Local-energy lower bounds in the ³S sector of charges −1, −1, +3 with masses 1, 1, 3

Particles 1, 2 and 3 have charges −1, −1, +3 and masses 1, 1, 3, and move in continuous space. The first two are identical, with spin ½. With ħ = 1,
H = p₁²/2 + p₂²/2 + p₃²/6 − 3/r₁ − 3/r₂ + 1/r₁₂,
where r₁ and r₂ are measured from particle 3 and p₃ = −p₁ − p₂.
The ³S sector has L = 0, even parity and antisymmetry in the positions of 1 and 2. Its continuum starts at E∞ = −3.375, the 1s energy of the pair (1, 3), whose reduced mass is 0.75. Bound the bottom E₁ of its spectrum from below without knowing any higher level, with gaps relative to the binding energy B = E∞ − E₁.

Bounds and the final range are rounded outwards (lower ends down, upper ends up). Gaps come from the printed numbers.

Barta's inequality. Exchange symmetry forces a node on r₁ = r₂. Take φ = N exp(−S) with N = (r₂² − r₁²), which needn't be normalizable. Writing ψ = φf gives ⟨H⟩ = ∫ |φ|² Σᵢ|∇ᵢf|²/(2mᵢ) + ⟨Hφ/φ⟩, so E₁ is at least the infimum of the local energy Hφ/φ = V + Σᵢ(ΔᵢS − |∇ᵢS|² + 2∇ᵢS·∇ᵢN/N)/(2mᵢ), as the kinetic energy annihilates N. The poles of the potential V cancel if S's slope in each distance is exactly that pair's reduced mass times its attraction, divided by 1 plus the order of N's zero where that pair meets, here 0.75 × 3 and −0.5 × 1/2. That gives S₀ = 2.25r₁ + 2.25r₂ − 0.25r₁₂ and, with θᵢ the angle at particle i,
Hφ/φ = −6.8125 + 0.5625 cos θ₁ + 0.5625 cos θ₂ − 1.6875 cos θ₃ + (6 + 1.5 cos θ₃)/(r₁ + r₂),
whose last term is positive and vanishes far out. The rest is least on a straight line, since a stationary triangle would need all three cosines' coefficients to share a strict sign. With particle 1, 2 or 3 in the middle it is −8.5, −8.5 or −4, so E₁ ≥ −8.5. Dropping the repulsion and p₃² gives −5.625, which is better. From above, 142 Hylleraas terms give E₁ ≤ −3.83828, which sets the scale B ≈ 0.4633.

Cubic corrections. Take S = S₀ + P/(ℓ² + r₁² + r₂²) with ℓ = 5, where the cubic P leaves those slopes unchanged wherever two particles meet. Hφ/φ is concave in P, so the best P solves a convex problem. Its terms were dropped one at a time, always the one least missed on a sample of triangles. The table admits them in the reverse order, and gives the best bound so far:
term added | E₁ ≥ | gap/B
(r₁³ + r₂³) | −6.15 | 5.0
(r₁ + r₂)(r₁r₂ − r₁₂²) | −5.27 | 3.1
r₁₂³ | −4.93 | 2.4
r₁₂² | −4.436 | 1.3
[r₁r₂(r₁ + r₂ − r₁₂) + r₁₂(r₁² + r₂²)/2] | −4.417 | 1.2
(r₁² + r₂²) | −4.386 | 1.2
With all the terms, ℓ = 0.7 gives −4.97, ℓ = 2 gives −4.623 and ℓ = 10 gives −4.539.

Certificates. Clearing denominators turns Hφ/φ − E into a polynomial of degree 12, and its Bernstein coefficients are checked to be nonnegative on boxes of size and shape that cover all triangles, however large. With P's coefficients rounded, which can cost a little,
P = −1.9(r₁³ + r₂³) proves E₁ ≥ −6.15;
P = −1.2(r₁³ + r₂³) − 0.24(r₁ + r₂)(r₁r₂ − r₁₂²) proves E₁ ≥ −5.28;
P = 1.39r₁₂² − 1.77(r₁³ + r₂³) − 0.371r₁₂³ − 0.592(r₁ + r₂)(r₁r₂ − r₁₂²) proves E₁ ≥ −4.437. On a few triangles, the local energy of S₀ compares as follows with that for the last P, whose three parts use the unrounded slopes:
r₁, r₂, r₁₂ | Hφ/φ for S₀ | S's three slopes | V | terms linear in S | quadratic term | Hφ/φ
2, 4, 4 | −5.54 | 1.77, 0.707, 0.233 | −2.000 | 1.133 | −2.817 | −3.684
2, 4, 6 | −3.25 | 1.95, 0.802, 0.177 | −2.08 | 0.71 | −2.95 | −4.32
2, 10, 8 | −7.88 | 2.11, 0.116, 0.251 | −1.68 | 1.50 | −2.63 | −2.81
2, 10, 12 | −3.63 | 2.43, 0.208, 0.0879 | −1.72 | 1.44 | −4.03 | −4.31
4, 6, 8 | −4.95 | 1.48, 0.496, 0.344 | −1.125 | −0.048 | −2.177 | −3.350
8, 10, 2 | −8.08 | 1.21, 0.702, −0.0186 | −0.175 | 0.169 | −1.598 | −1.604

What holds the cubic bound down at ℓ = 5. The dual optimum (uncertified) is a distribution over the triangles where Hφ/φ is least, here with r₁ ≤ r₂. Each row merges nearby triangles and shows the heaviest:
weight | r₁, r₂, r₁₂
31% | infinitely large, as ≈ 0 : 1.00 : 1.00 (flat)
22% | 2.6, 9.5, 12.1 (flat)
22% | 0.42, 2.08, 1.66 (flat)
16% | 6.4, 23.1, 27.7
9% | 0.25, 2.26, 2.01 (flat)
< 1% | all others

Higher degrees. Take S = S₀ + P/(ℓ² + r₁² + r₂²)ⁿ, with P of degree 2n + 1 and ℓ from a coarse scan:
n | coefficients | ℓ | E₁ ≥ | gap/B | seconds
1 | 6 | 5 | −4.386 | 1.2 | 0.5
2 | 23 | 5 | −3.8749 | 0.079 | 3
3 | 55 | 4 | −3.84444 | 0.013 | 10
4 | 106 | 4 | −3.83962 | 0.0029 | 70
So −3.83962 ≤ E₁ ≤ −3.83828. The binding energy lies between 0.46328 and 0.46462.